Weighted clusters for the spin-1/2 XXZ model on a bond-depleted kagome lattice, J = (1, 1), Δ = −0.5

Spins 1/2 sit on an infinite kagome lattice with 1/3 of its bonds removed. Its 2D cell has nine sites (A1 to A6, B1 to B3), and A5(−1,1) is A5 shifted by (−1,1) cells. Each cell's twelve bonds form two symmetry classes:
class 1, J₁ = 1: A1–B1, A2–B2, A3–B1, A4–B3, A5–B3, A6–B2 (making three-site paths)
class 2, J₂ = 1: A1–A2, A1–A5(−1,1), A2–A4(0,1), A3–A4, A3–A6(−1,0), A5–A6 (making hexagons)
H = Σ J (SˣᵢSˣⱼ + SʸᵢSʸⱼ + Δ SᶻᵢSᶻⱼ) counts each bond once, with Δ = −0.5 and ħ = 1. Bound the ground-state energy per site, e.

Bounds are rounded outwards (lower ones down, upper ones up). Unless stated otherwise, gaps and percentages come from the printed numbers.

Let t₁, t₂ be the means of ⟨SˣSˣ + SʸSʸ⟩ over each class and z₁, z₂ those of ⟨SᶻSᶻ⟩ over each class. Then e = (2/3)t₁ + (2/3)t₂ − (1/3)z₁ − (1/3)z₂. One bond splits by its total Sᶻ, with levels −0.375, 0.625, −0.125. Term by term, e ≥ −(4/3) × 0.375 = −0.5000.

Any state bounds e from above. These repeat a unit along the given cell vectors, perhaps with commuting or disjoint gates on top, so that interval arithmetic can evaluate them on the infinite lattice.
optimized unit | repeated by | e ≤
27 unentangled spins | (1,1) (1,−2) | −0.2964
18 spins with 24 commuting gates exp(−iθSᶻSᶻ), one a bond, in local axes | (1,0) (1,−2) | −0.3048
one 16-site and one 11-site cluster | (1,1) (1,−2) | −0.3251
one 16-site and one 11-site cluster joined by four 4-site, one 3-site and one 2-site gate | (1,1) (1,−2) | −0.3276

For Anderson's cluster bound, spread one cell's total couplings, 6 for t₁, 6 for t₂, −3 for z₁ and −3 for z₂, over the matching terms in a cluster, to make an operator W. Averaged over its symmetry copies, ⟨W⟩ = 9e in the ground state, so e ≥ λ/9 for its lowest eigenvalue λ. The weights can be tuned, and other terms added with weights that cancel over equivalent places, since neither changes that average. These are six of 50 clusters tried with tuned weights, each the best trade-off of bound and simplicity in its size range, except V, picked as a weaker contrast:
I, A1 with its three neighbours and one further site: A1, A2, B1, A5(−1,1), A3
II, A1 with its three neighbours and three further sites: A1, A2, B1, A5(−1,1), A6(−1,1), A3, B3(−1,1)
III, a 9-site ring: A1, A2, B2, A6, A5, B3, A4, A3, B1
IV, a 9-site ring with three of its six neighbours: A1, A2, B2, A6, A5, B3, A4, A3, B1, A2(0,−1), A3(1,0), A5(−1,1)
V, a class-2 hexagon with its six neighbours: A1, A2, A4(0,1), A3(0,1), A6(−1,1), A5(−1,1), B1, B2, B1(0,1), B3(0,1), B2(−1,1), B3(−1,1)
VI, A1 with its three neighbours and ten further sites: A1, A2, B1, A5(−1,1), B2, A6(−1,1), A4(0,1), A3, B3(−1,1), A3(0,1), A4, A6, B3(0,1), A4(−1,1)

The table has certified lower bounds on e, with the number of free weights in brackets. The gap is from a row's best bound to the best trial state's energy, relative to that energy's magnitude, 0.3276.
cluster | sites | bonds by class | equal weights | tuned weights | added pair terms | added four-site terms | gap | seconds
I | 5 | 2+2 | −0.3780 | −0.3732 (4) | none free | none free | 14% | 0.1
II | 7 | 3+3 | −0.3719 | −0.3652 (8) | −0.3641 (14) | −0.3641 (24) | 11% | 0.4
III | 9 | 6+3 | −0.3546 | −0.3546 (2) | none free | none free | 8.2% | 0.2
IV | 12 | 6+6 | −0.3511 | −0.3419 (4) | −0.3405 (8) | not run | 3.9% | 1
V | 12 | 6+6 | −0.3620 | none free | none free | not run | 11% | 0.3
VI | 14 | 7+7 | −0.3664 | −0.3573 (24) | not run | not run | 9.1% | 17
On IV, tuned weights close 39% of the gap from −0.3511 and added pair terms 6.0%. The 12 sites of IV beat the 14 of VI by 0.0168.

Number the sites of IV from 1 to 12. Each row's terms share its weight evenly.
for | terms | equal weight | mean in a ground state of that W | tuned weight
t₁ | 1–9, 3–4, 6–7 | 3 | −0.240 | 3.15
t₁ | 2–3, 5–6, 8–9 | 3 | −0.357 | 2.85
t₂ | 1–2, 4–5, 7–8 | 3 | −0.240 | 5.64
t₂ | 1–12, 4–11, 7–10 | 3 | −0.366 | 0.36
z₁ | 1–9, 3–4, 6–7 | −1.5 | −0.033 | −1.33
z₁ | 2–3, 5–6, 8–9 | −1.5 | −0.117 | −1.67
z₂ | 1–2, 4–5, 7–8 | −1.5 | −0.033 | −4.07
z₂ | 1–12, 4–11, 7–10 | −1.5 | −0.116 | 1.07
Equal weights let t₂ be −0.366 on 1–12 but −0.240 on the equivalent 1–2. Tuning gives these two terms the weights 0.12 and 1.9, and both means become −0.303 in a mixture of the tuned W's lowest states. For total Sᶻ = 0, 1, 2, 3, 4, W's lowest levels are −3.0772, −3.0550, −2.9737, −2.8369, −2.4471, and no other sector goes below the least of them. With these rounded weights, interval Cholesky factorization proves W ≥ −3.0772, so e ≥ −0.3420. The table's −0.3419 comes from a separate certificate, with the weights tuned to seven decimals.

That optimum still tells apart operators that the lattice makes equivalent. Added terms equalize the sets (a) and (b) in turn, each the best of up to four tried, using two of the four further free weights.
set | added terms | mean just before its turn | weight
(a) | SˣSˣ + SʸSʸ on 1–4, 1–7, 4–7 | −0.110 | 0.7
(a) | SˣSˣ + SʸSʸ on 2–11, 5–10, 8–12 | −0.161 | −0.7
(b) | SˣSˣ + SʸSʸ on 1–3, 4–6, 7–9 | 0.207 | −0.7
(b) | SˣSˣ + SʸSʸ on 3–11, 6–10, 9–12 | 0.218 | 0.7
The eight earlier weights are now 4, 2, 1.8, 4.2, −1.8, −1.2, 0, −3. With this rounding, W ≥ −3.0660, so e ≥ −0.3407, a gain of 0.0013. With unrounded weights, the two steps bring 69% and 31% of the gain. The table's −0.3405 comes from a separate certificate, with all eight free weights tuned to seven decimals.

The best lower bound is the table's entry for IV with added pair terms, whose certificate isn't printed. So −0.3405 ≤ e ≤ −0.3276, which is 0.0312 to 0.0441 below the unentangled state's −0.2964. Diagonalizing 9 sites with periods (1,0) (0,1) gives an uncertified −0.2734, which the upper bound rules out for the infinite lattice.
uncertified mean | optimum of cluster IV | best trial state | difference × coefficient in e
t₁ | −0.2660 | −0.2553 | 0.0071
t₂ | −0.3004 | −0.2735 | 0.0179
z₁ | −0.0515 | −0.0381 | −0.0045
z₂ | −0.0600 | −0.0365 | −0.0078
The last column adds up to 0.0127, which differs from cluster IV's gap of 0.0129 owing to rounding.

Retuning cluster IV, without added terms, at other values of Δ gives these bounds, beside its uncertified means:
Δ | e ≥ | t₁ | t₂ | z₁ | z₂
−1.1 | −0.3667 | 0.00 | 0.00 | 0.25 | 0.25
−0.9 | −0.3172 | −0.25 | −0.28 | −0.02 | −0.04
−0.7 | −0.3276 | −0.26 | −0.30 | −0.04 | −0.06
−0.3 | −0.3593 | −0.28 | −0.30 | −0.07 | −0.07
−0.1 | −0.3795 | −0.28 | −0.30 | −0.08 | −0.08
0.3 | −0.4285 | −0.29 | −0.29 | −0.11 | −0.10
Used as a trial state at another Δ, the original ground state has energy e + ((2/3)z₁ + (2/3)z₂)(Δ + 0.5), which can't be below that row's bound. Since e ≤ −0.3276, Δ = 0.3 gives (2/3)z₁ + (2/3)z₂ ≥ (−0.4285 + 0.3276)/0.8 ≥ −0.127 and Δ = −0.9 gives (2/3)z₁ + (2/3)z₂ ≤ (−0.3172 + 0.3276)/(−0.4) ≤ −0.026.